Ground-state energy of a 2:1:1 mixture of vortices with Z = 1, 4 and 12 in 2 dimensions

Classical vortices of the species P, Q and R, with charges Z = 1, 4 and 12, fill a plane in the proportions 2:1:1. The pair energy is −Z_i Z_j ln r. A rigid background of charge density −1 neutralizes them, so a formula unit takes the area 18. Bound E₀, the infimum of the energy per formula unit P₂QR over all periodic arrangements, with any cell.

Bounds are rounded outwards (lower ones down, upper ones up). Gaps and other differences come from the printed bounds.

Spread each charge over a disc of radius a. That can only lower the repulsions, and the smeared system's field energy is nonnegative. Undoing the self-energy and the change in the background's attraction leaves (Z²/2)(ln a − 1/4) − πZa²/4 per particle (Onsager, Lieb and Narnhofer). With one radius for all, the best area is ΣZ²/ΣZ = 162/18, so a = 1.693 and E₀ ≥ −18.13 (bounds use the unrounded a). It's better to let each cover just the background that it neutralizes, which gives Z²(½ ln a − 3/8):
species | a | bound per particle | number
P | 0.56419 | −0.66119 | 2
Q | 1.1284 | −5.03375 | 1
R | 1.9544 | −5.75364 | 1
The sum is E₀ ≥ −12.1098.

Neutral crystals can coexist as thick slabs, and their energies add. The table gives Ewald energies per particle. It has the pure crystals and the best compounds tried (overall or for this composition), whose free parameters are tuned within a range.
formula | structure type | if unmixed | change | value, at most
P | triangular | – | – | −0.66055
Q | triangular | – | – | −5.02376
R | triangular | – | – | −5.66381
PQ | checkerboard | −2.84216 | −0.00069 | −2.84285
P₂Q | double rows (b/a = 2.6) | −2.11495 | −0.00032 | −2.11527
Q₂R | double rows (b/a = 2.75) | −5.23711 | −0.0055 | −5.24259
P₆R | triangles in triangles | −1.37530 | −0.0018 | −1.37711
The lowest combination with the right composition is (1/6) R + (1/2) Q₂R + (1/3) P₆R, with E ≤ −12.0211. Here Q₂R is c2mm with a = 3.814 and b/a = 2.75, Q at (0, 0.289), R at (0, 0). Here P₆R is p6mm with a = 4.559, R at (0, 0), P at (0.416, 0.832). This state is 0.0887 above the better smearing bound. Overlaps account (from unrounded values) for 4.6% (P–R), 3.0% (Q–Q), 4.4% (Q–R) and 2.3% (R–R), and field energy for the rest.

More generally, replace each pair energy by a smooth h_ij(r) that is no larger. If the matrix of Fourier transforms ĥ_ij(k) is positive semidefinite, the sum of h over all pairs and self-pairs is a sum of squares over k, so keeping k = 0 alone gives E₀ ≥ [Σ n_i n_j ∫(h_ij − v_ij)/18 − Σ n_i h_ii(0)]/2, where n = 2, 1, 1 and v_ij is the true pair energy. A semidefinite program takes h_ij as a Gaussian-smoothed pair energy plus a polynomial in r² times a Gaussian, and interval arithmetic verifies it. Its dual is the relaxed optimum, a set of neighbour shells (uncertified, and counted only above 0.02 neighbours) that no crystal need have. The uniform discs aren't among these functions, which is why a low degree can do worse. The table has the nearest shell of the pairs with R. Gaps are relative to ΣZ² = 162, the coupling of a formula unit.
method | R around P | R around Q | R around R | lower bound | gap | seconds (per Gaussian width)
one radius | – | – | – | −18.13 | 3.8% | –
own radii | – | – | – | −12.1098 | 0.055% | –
degree 3 | – | 884 at 4.65 | – | −12.903 | 0.54% | 0.6
degree 7 | 2.36 at 2.46 | 3.84 at 2.99 | 2.26 at 3.83 | −12.1182 | 0.060% | 0.9
degree 15 | 2.2 at 2.43 | 2.37 at 2.98 | 3.12 at 3.81 | −12.0862 | 0.040% | 1.4
degree 25 | 2.16 at 2.43 | 2.14 at 2.98 | 3.31 at 3.80 | −12.0853 | 0.040% | 3.3
So −12.0853 ≤ E₀ ≤ −12.0211. For comparison, R has 6 R around R at 3.72; Q₂R has 2 Q around Q at 2.07, 2 R around Q at 2.92 and 2 R around R at 3.81; P₆R has 2 P around P at 1.13, 2 R around P at 2.37 and 6 R around R at 4.56.

Do the species mix? For one species with Z = 1 at density 1, the same method proves an energy ε of at least −0.66055872 per particle. By scaling, a fully separated state, whatever its crystals, has E ≥ Σ n Z²(ε + ¼ ln Z) ≥ −12.0087, and the pure crystals above give E ≤ −12.0086. The combination above is lower, so mixing saves between 0.0124 and 0.0767 per formula unit.